A donor with three different masses

The masses along x, y and z are 1, 1.25 and 10. In effective atomic units H = ½p_x² + 0.4p_y² + 0.05p_z² − 1/r. Enclose E, the lowest level with odd parity under x → −x, even parity under y → −y and even parity under z → −z, in the 3D continuum.

Bounds are rounded outwards (lower ones down, upper ones up), and each ε up to which W ≥ 0 is proved is rounded down. Gaps and percentages come from the printed numbers.

Lowering every inverse mass to 0.1 leaves a Coulomb level with n = 2, so E ≥ −1/(2·0.1·2²) ≥ −1.2500. The kinetic energy contains 0.05(p_x² + p_y² + p_z²), 0.35(p_x² + p_y²) and 0.1p_x². Each can take part of the charge, as a Coulomb problem in 3, 2 and 1 dimensions with n ≥ 2, 3/2 and 1. Shares in the ratio 0.4 : 1.575 : 0.2 give E ≥ −1/4.35 ≥ −0.2299. From above, the trial function r e^(−λr) with nℓ, abs(m) = 2p, 1 has ⟨H⟩ = 0.39λ² − 0.5λ, and λ = 0.64 gives E ≤ −0.1602.

To prove E ≥ ε, show that H − ε has no negative eigenvalue. For a share t of the kinetic energy, write H − ε = [t(p² + λ²)/2 − 1/r] + W. The bracket is diagonal in the Sturmians, which are Coulomb functions with the common exponent λ and ⟨1/r⟩ = 1. Its entries are tλn − 1, with n = radial nodes + ℓ + 1, so only the first few are negative. W is a sum of squares ‖Xψ‖². Projecting each Xψ on a few Sturmians can only lower it, and leaves a finite matrix (Bazley–Fox).

Take t = 0.1, λ = 2.2 and ε = −0.2421, so that W = 0.45p_x² + 0.35p_y² + 0.0001. Drop the last term, which is positive. Let c₁ to c₈ be ψ's coefficients on (nℓ, abs(m)) = (2p, 1), (3p, 1), (4p, 1), (4f, 3), (4f, 1), (5p, 1), (5f, 3), (5f, 1). The bracket is nonnegative on all others, and on these it gives
  −0.56c₁² − 0.34c₂² − 0.12c₃² − 0.12c₄² − 0.12c₅² + 0.1c₆² + 0.1c₇² + 0.1c₈².
Projected on n ≤ 4, the term in p_x² adds
  1.163(c₁ + (33/74)c₂ − (8√10/185)c₃ − (18/37)c₄ + 0.3768c₅ − (6√5/185)c₆ − (9√2/74)c₇ + (9√30/370)c₈)²
  + 1.324(c₂ + (7√10/55)c₃ + (1/33)c₄ − (√15/165)c₅ − (4√5/55)c₆ − (3√2/11)c₇ + (3√30/55)c₈)²
  + 1.134(c₃ + (√10/42)c₄ − (√6/42)c₅ + (√2/2)c₆ + (2√5/21)c₇ − (2√3/21)c₈)²
  + 0.5657(c₄ + (√2/4)c₇)²
  + 0.5657(c₅ + (√2/4)c₈)²
  + 0.4950(c₆)²
  + 0.4950(c₇)²
  + 0.4950(c₈)².
The term in p_y² adds
  0.2933(c₁ + (3/8)c₂ − (√10/10)c₃ + (3/2)c₄ + (√15/10)c₅ − (3√5/40)c₆ + (3√2/8)c₇ + (√30/40)c₈)²
  + 0.2888(c₂ − (√5/5)c₆ + √2 c₇ + (√30/15)c₈)².
The sum has the diagonal 0.896, 1.55, 1.28, 1.39, 0.659, 1.27, 1.61, 0.879. Eliminating c₈ down to c₁ gives the pivots 0.879, 1.61, 1.19, 0.573, 1.21, 0.796, 0.639, 0.0064. With no negative pivots, E ≥ −0.2421.

Now every square is projected on n ≤ N + 1 and ℓ ≤ max ℓ + 1. The upper bound is Rayleigh–Ritz's on n ≤ N, with its own λ, and both are checked in interval arithmetic.
N | max ℓ | functions | λ | t | lower | upper | gap/binding | seconds, given λ
2 | 1 | 1 | 2.3 | 0.099 | −0.270 | −0.160 | 0.60 | 0.07
3 | 2 | 2 | 1.7 | 0.099 | −0.233 | −0.160 | 0.40 | 0.07
4 | 3 | 5 | 1.7 | 0.099 | −0.207 | −0.1765 | 0.17 | 0.08
6 | 5 | 14 | 1.5 | 0.099 | −0.1862 | −0.1809 | 0.029 | 0.07
8 | 7 | 30 | 1.5 | 0.099 | −0.18309 | −0.18204 | 0.0058 | 0.09
11 | 10 | 70 | 1.5 | 0.099 | −0.182577 | −0.182402 | 9.6e-4 | 0.1
15 | 11 | 154 | 2 | 0.091 | −0.182506 | −0.182477 | 1.6e-4 | 0.2
21 | 13 | 336 | 2 | 0.091 | −0.1824965 | −0.1824914 | 2.8e-5 | 0.4
29 | 16 | 672 | 2 | 0.091 | −0.1824950 | −0.1824938 | 6.6e-6 | 2
The binding energy obeys 0.1824938 ≤ −E ≤ 0.1824950, and relative gaps use its lower end. The earlier lower bounds fall short of the best upper one by 585% (heaviest mass), 26% (split charge) and 33% (the worked projection).

At N = 15 and ε = −0.182506, W = 0.4545p_x² + 0.3545p_y² + 0.0045p_z² + 0.000506. Without the term in p_x², the bound is −0.77; without p_y², the bound is −0.257; without p_z², the bound is −0.1842.

Keeping only the lowest angular momenta, at N = 15 and the same λ, with t searched afresh:
max ℓ | its weight in ψ at N = 29 (uncertified) | lower | upper
1 | 0.8356 | −0.234 | −0.160
3 | 0.1365 | −0.1895 | −0.1769
5 | 0.0232 | −0.1838 | −0.1811
7 | 0.0040 | −0.18273 | −0.18218
9 | 7.0e-4 | −0.182541 | −0.182426

At N = 15 and λ = 2, a small t leaves more Sturmians with tλn < 1, and a large t makes W ≥ 0 fail sooner:
t | 1/(tλ) | W ≥ 0 is proved up to ε = | lower
0.009 | 55.6 | −0.0180 | none found
0.02 | 25.0 | −0.0400 | none found
0.05 | 10.0 | −0.1000 | −0.182517
0.091 | 5.49 | −0.1820 | −0.182506
0.095 | 5.26 | −0.1900 | −0.19001

The best Ritz function's moments (uncertified), with the first trial's in brackets, are ⟨1/r⟩ ≈ 0.365 (0.320), ⟨x²⟩ ≈ 10.9 (11.0), ⟨y²⟩ ≈ 3.11 (3.66), ⟨z²⟩ ≈ 0.780 (3.66), ⟨p_x²⟩ ≈ 0.252 (0.246), ⟨p_y²⟩ ≈ 0.0971 (0.0819) and ⟨p_z²⟩ ≈ 0.355 (0.0819).

Other levels, bounded the same way:
sector | level | lower | upper | level − E ≥ | ≤
even in x, even in y, even in z | 1 | −1.00663 | −1.00641 | −0.82414 | −0.82391
even in x, even in y, odd in z | 1 | −0.42196 | −0.42191 | −0.23947 | −0.23941
even in x, odd in y, even in z | 1 | −0.20180 | −0.20177 | −0.01931 | −0.01927

The sector's lowest level of H + gp_z² is concave in g, and its slope is the mean ⟨p_z²⟩. So the chords between lower bounds at ±g and E ≤ −0.1824938 enclose that mean.
g | lower at g | lower at −g | mean ≥ | ≤
0.01 | −0.1791830 | −0.1863472 | 0.331 | 0.386
0.002 | −0.1817951 | −0.1832162 | 0.349 | 0.362
0.0002 | −0.1824240 | −0.1825661 | 0.349 | 0.362